A four-state model of the dipole moment μ_y of nitrosoethylene, bounded by hand

Nitrosoethylene, C₂H₃NO, is the planar all-trans zigzag CH₂–CH–N–O, numbered 1 to 4 in that order. Its chain bonds lie in the yz plane at ±30° to +y, with the even atoms towards +z, and all its angles are 120°. It has C1–C2 = 1.34, C2–N3 = 1.41, N3–O4 = 1.21 and C–H = 1.09 Å. Take the Coulomb Hamiltonian Ĥ of 4 π electrons (26 more are frozen) in 4 orbitals: π₁² π₂² of Hartree–Fock (RHF) in cc-pVDZ, and the 2 virtual π combinations closest to the STO-3G space. A is the dipole moment μ_y, Σqy over all charges q, about the centre of nuclear charge (in D).

Keep only the RHF determinant Φ and the normalized parts π₁² → π₃² of ĤΦ, π₂ → π₃ of AΦ and π₂² → π₃² of ĤΦ. In that order, rounding defines a finite model. With rows separated by semicolons, the energy above Φ's, in 0.01 Eh, is
H = [0, 12, 0, 8; 12, 88, 7, 7; 0, 7, 35, −7; 8, 7, −7, 71],
and A = −3.474 + 0.1B, with
B = [0, 0, 56, 0; 0, 74, 0, 0; 56, 0, −46, 56; 0, 0, 56, −91].
Enclose ⟨B⟩ in the lowest eigenvector ψ of H, whose eigenvalue is E₀. Bounds are rounded outwards.

The bounds on s² and 2sΔ, and the second proof's energy U, are rounded up before they are used. Widths and the percentage come from the printed numbers.

Without its first row and column, H has Gershgorin discs that start at 88 − 7 − 7 = 74, 35 − 7 − 7 = 21 and 71 − 7 − 7 = 57. By interlacing, its second eigenvalue is at least β = 21. The discs of B give −158 ≤ B ≤ 74. A trial vector with mean energy U and variance σ² is within an angle of ψ whose sine s obeys s² ≤ σ²/(σ² + (β − U)²). If B has mean b and variance Δ² in it, splitting ψ along and across it gives b − 2sΔ − s²(b + 158) ≤ ⟨B⟩ ≤ b + 2sΔ + s²(74 − b).

Φ itself has U = b = 0, σ² = 12² + 8² = 208 and Δ² = 56² = 3136. So s² ≤ 208/(208 + 21²) ≈ 0.321, 2sΔ ≤ 63.5, and ⟨B⟩ lies in [−115, 88].

First-order perturbation theory gives (1, −12/88, 0/35, −8/71), and 20 times that rounds to v = (20, −3, 0, −2). Then v·v = 413, Hv = (−52, −38, −7, −3) and Bv = (0, −222, 1008, 182), so U = −920/413 ≈ −2.22760, σ² = 4206/413 − U² ≈ 5.2218, b = 302/413 ≈ 0.731 and Δ² = 1098472/413 − b² ≈ 2659. So s² ≤ 5.2218/(5.2218 + 23.228²) ≈ 0.00959, 2sΔ ≤ 10.1, and ⟨B⟩ lies in [−11, 12].

Correcting each entry but the first by its residual over H_ii − U gives (20, −3 + 44.7/90.2, 7/37.2, −2 + 7.5/73.2), and 5 times that rounds to v = (100, −13, 1, −9). Then v·v = 10251, Hv = (−228, 0, 7, 63) and Bv = (56, −962, 5050, 875), so U = −23360/10251 ≈ −2.278802, σ² = 56002/10251 − U² ≈ 0.27014, b = 15281/10251 ≈ 1.491 and Δ² = 27196705/10251 − b² ≈ 2651. So s² ≤ 0.27014/(0.27014 + 23.279²) ≈ 0.000499, 2sΔ ≤ 2.31, and ⟨B⟩ lies in [−0.9, 3.9].

A second proof needs no gap. If H + λB − L is positive, its mean in ψ gives λ⟨B⟩ ≥ L − E₀ ≥ L − U, with U = −2.2788 from the last v. Each L is just under the lowest eigenvalue of H + λB, found numerically, at the best of 12 round λ of each sign. For λ = 0.01 and L = −2.2823 that matrix is [2.2823, 12, 0.56, 8; 12, 91.0223, 7, 7; 0.56, 7, 36.8223, −6.44; 8, 7, −6.44, 72.3723]. Eliminating from the last row up, exactly but shown rounded, leaves [1.39798, 11.22622, 1.27187; 11.22622, 90.34525, 7.62289; 1.27187, 7.62289, 36.24924], then [1.35336, 10.95876; 10.95876, 88.74222], and finally 1.35336 − 10.95876²/88.74222 ≈ 6×10⁻⁵. All pivots are positive, so ⟨B⟩ ≥ (−2.2823 + 2.2788)/0.01 = −0.35.

For λ = −0.01 and L = −2.2993 that matrix is [2.2993, 12, −0.56, 8; 12, 89.5593, 7, 7; −0.56, 7, 37.7593, −7.56; 8, 7, −7.56, 74.2093]. Eliminating from the last row up, exactly but shown rounded, leaves [1.43687, 11.24538, 0.25499; 11.24538, 88.89901, 7.71312; 0.25499, 7.71312, 36.98913], then [1.43512, 11.19221; 11.19221, 87.29064], and finally 1.43512 − 11.19221²/87.29064 ≈ 8×10⁻⁵. All pivots are positive, so ⟨B⟩ ≤ (−2.2993 + 2.2788)/(−0.01) = 2.05.

The second proof's interval is 2.0 times narrower than the first proof's best. Together they put ⟨B⟩ in [−0.35, 2.05], and this model's ⟨A⟩ in [−3.509, −3.269] D. Diagonalization (uncertified) gives E₀ = −2.2832, a second eigenvalue of 32.5 against β = 21, and ⟨B⟩ = 0.855, of whose size the width is 281%. With all ¹A′ states of these orbitals, ⟨A⟩ would be −2.73; the bounds cover neither the truncation nor the rounding.